Weighted clusters for the spin-1/2 XXZ model on a modulated kagome lattice, J = (1, 0.4, −0.2), Δ = 3

Spins 1/2 sit on an infinite kagome lattice with a periodic pattern of couplings. Its 2D cell has three sites (A1, A2, B), and B(−1,1) is B shifted by (−1,1) cells. Each cell's six bonds form three symmetry classes:
class 1, J₁ = 1: A1–B(−1,1), A2–B (making three-site paths)
class 2, J₂ = 0.4: A1–A2, A1–A2(0,1) (making chains)
class 3, J₃ = −0.2: A1–B, A2–B(−1,0) (making three-site paths)
H = Σ J (SˣᵢSˣⱼ + SʸᵢSʸⱼ + Δ SᶻᵢSᶻⱼ) counts each bond once, with Δ = 3 and ħ = 1. Bound the ground-state energy per site, e.

Bounds are rounded outwards (lower ones down, upper ones up). Gaps and percentages come from the printed numbers.

Let t₁, t₂, t₃ be the means of ⟨SˣSˣ + SʸSʸ⟩ over each class and z₁, z₂, z₃ those of ⟨SᶻSᶻ⟩ over each class. Then e = (2/3)t₁ + (4/15)t₂ − (2/15)t₃ + 2z₁ + 0.8 z₂ − 0.4 z₃. One bond splits by its total Sᶻ, with levels −1.25, −0.25, 0.75 in class 1; −0.5, −0.1, 0.3 in class 2; 0.05, 0.25, −0.15 in class 3. Term by term, e ≥ −(2/3) × 1.25 − (2/3) × 0.5 − (2/3) × 0.15 > −1.2667.

Any state bounds e from above. These repeat a unit along the given cell vectors, perhaps with commuting or disjoint gates on top, so that interval arithmetic can evaluate them on the infinite lattice.
optimized unit | repeated by | e ≤
six unentangled spins | (2,−1) (0,1) | −0.8 + 10⁻⁶
six spins with 12 commuting gates exp(−iθSᶻSᶻ), one a bond, in local axes | (2,−1) (0,1) | −0.8502
one 12-site cluster | (2,0) (0,2) | −0.8483
one 12-site cluster joined by two 4-site gates | (2,0) (0,2) | −0.8514

For Anderson's cluster bound, spread one cell's total couplings, 2 for t₁, 0.8 for t₂, −0.4 for t₃, 6 for z₁, 2.4 for z₂ and −1.2 for z₃, over the matching terms in a cluster, to make an operator W. Averaged over its symmetry copies, ⟨W⟩ = 3e in the ground state, so e ≥ λ/3 for its lowest eigenvalue λ. The weights can be tuned, and other terms added with weights that cancel over equivalent places, since neither changes that average. These are six of 50 clusters tried with tuned weights, each the best trade-off of bound and simplicity in its size range, except V, picked as a weaker contrast:
I, A1 with three of its four neighbours and one further site: A1, A2, B, B(−1,1), A2(−1,1)
II, a triangle with four of its six neighbours: A1, A2, B, A2(0,1), B(−1,1), A1(0,−1), A1(1,−1)
III, B with its four neighbours and four further sites: B, A1, A2(1,0), A2, A1(1,−1), A1(0,−1), A2(1,−1), B(−1,0), B(1,−1)
IV, B with its four neighbours and seven further sites: B, A1, A2(1,0), A1(1,0), A2(0,1), B(0,1), A2, A1(1,−1), B(1,0), B(−1,1), A1(0,1), A2(1,1)
V, a hexagon with four of its six neighbours and two further sites: A1, B, A2(1,0), A1(1,0), B(0,1), A2(0,1), A1(0,1), A2(1,1), A2, A1(1,−1), B(−1,0), B(1,−1)
VI, B with its four neighbours and nine further sites: B, A1, A2(1,0), A1(1,0), A2(0,1), B(0,1), A2, A1(1,−1), B(1,0), B(−1,1), A1(0,−1), A2(1,−1), B(−1,0), B(1,−1)

The table has certified lower bounds on e, with the number of free weights in brackets. The gap is from a row's best bound to the best trial state's energy, relative to that energy's magnitude, 0.8514.
cluster | sites | bonds by class | equal weights | tuned weights | added pair terms | added four-site terms | gap | seconds
I | 5 | 3+1+1 | −0.8920 | −0.8759 (4) | none free | none free | 2.9% | <0.1
II | 7 | 3+3+2 | −0.8815 | −0.8572 (10) | −0.8568 (14) | −0.8566 (24) | 0.61% | 0.3
III | 9 | 4+4+4 | −0.9111 | −0.8542 (6) | −0.8536 (8) | not run | 0.26% | 0.4
IV | 12 | 6+6+6 | −0.8742 | −0.8529 (12) | −0.8524 (26) | not run | 0.12% | 3
V | 12 | 4+6+6 | −0.8696 | −0.8654 (10) | −0.8528 (22) | not run | 0.16% | 3
VI | 14 | 8+6+6 | −0.8822 | −0.8523 (14) | −0.8520 (42) | not run | 0.070% | 30
On VI, tuned weights close 97% of the gap from −0.8822 and added pair terms 0.97%.

Number the sites of III from 1 to 9. Each row's terms share its weight evenly.
for | terms | equal weight | mean in a ground state of that W | tuned weight
t₁ | 1–4, 1–5 | 1 | −0.151 | 1.6
t₁ | 6–8, 7–9 | 1 | −0.386 | 0.4
t₂ | 2–4, 3–5 | 0.4 | −0.105 | 0.4
t₂ | 4–6, 5–7 | 0.4 | −0.049 | 0.4
t₃ | 1–2, 1–3 | −0.2 | 0.019 | −0.5
t₃ | 4–8, 5–9 | −0.2 | 0.024 | 0.1
z₁ | 1–4, 1–5 | 3 | −0.232 | 7.4
z₁ | 6–8, 7–9 | 3 | −0.248 | −1.4
z₂ | 2–4, 3–5 | 1.2 | −0.235 | 0.5
z₂ | 4–6, 5–7 | 1.2 | −0.152 | 1.9
z₃ | 1–2, 1–3 | −0.6 | 0.219 | 0.3
z₃ | 4–8, 5–9 | −0.6 | 0.151 | −1.5
Equal weights let t₁ be −0.386 on 6–8 but −0.151 on the equivalent 1–4. Tuning gives these two terms the weights 0.20 and 0.80, and both means become −0.143 in a mixture of the tuned W's lowest states. For total Sᶻ = 1/2, 3/2, 5/2, 7/2, 9/2, W's lowest levels are −2.5633, −2.5562, −2.5542, −2.2254, 1.8000. With these rounded weights, interval Cholesky factorization proves W ≥ −2.5633, so e ≥ −0.8545. The table's −0.8542 comes from a separate certificate, with the weights tuned to seven decimals.

That optimum still tells apart operators that the lattice makes equivalent. Added terms equalize the set below, the best of up to four tried, using one of the two further free weights.
added terms | mean beforehand | weight
Sᶻ₂Sᶻ₃ | 0.236 | 0.303
Sᶻ₆Sᶻ₇ | 0.225 | −0.303
The twelve earlier weights are now 1.543, 0.457, 0.356, 0.444, −0.501, 0.101, 7.241, −1.241, 0.895, 1.505, 0.084, −1.284. With this rounding, W ≥ −2.5613, so e ≥ −0.8538, a gain of 0.0007. The table's −0.8536 comes from a separate certificate, with all eight free weights tuned to seven decimals.

The best lower bound is the table's entry for VI with added pair terms, whose certificate isn't printed. So −0.8520 ≤ e ≤ −0.8514. Quantum Monte Carlo on 972 sites at temperature 1/40 gives an uncertified −0.8515 ± 0.0002.

Retuning cluster IV, without added terms, at other values of Δ gives these bounds, beside some of its uncertified means:
Δ | e ≥ | z₁ | z₂ | z₃
0 | −0.3224 | −0.10 | −0.04 | −0.01
1 | −0.4268 | −0.16 | −0.10 | 0.06
2 | −0.6144 | −0.22 | −0.20 | 0.18
4 | −1.1061 | −0.24 | −0.24 | 0.23
5 | −1.3648 | −0.25 | −0.24 | 0.24
7 | −1.8891 | −0.25 | −0.25 | 0.24
Used as a trial state at another Δ, the original ground state has energy e + ((2/3)z₁ + (4/15)z₂ − (2/15)z₃)(Δ − 3), which can't be below that row's bound. Since e ≤ −0.8514, Δ = 4 gives (2/3)z₁ + (4/15)z₂ − (2/15)z₃ ≥ (−1.1061 + 0.8514)/1 ≥ −0.255 and Δ = 2 gives (2/3)z₁ + (4/15)z₂ − (2/15)z₃ ≤ (−0.6144 + 0.8514)/(−1) ≤ −0.237.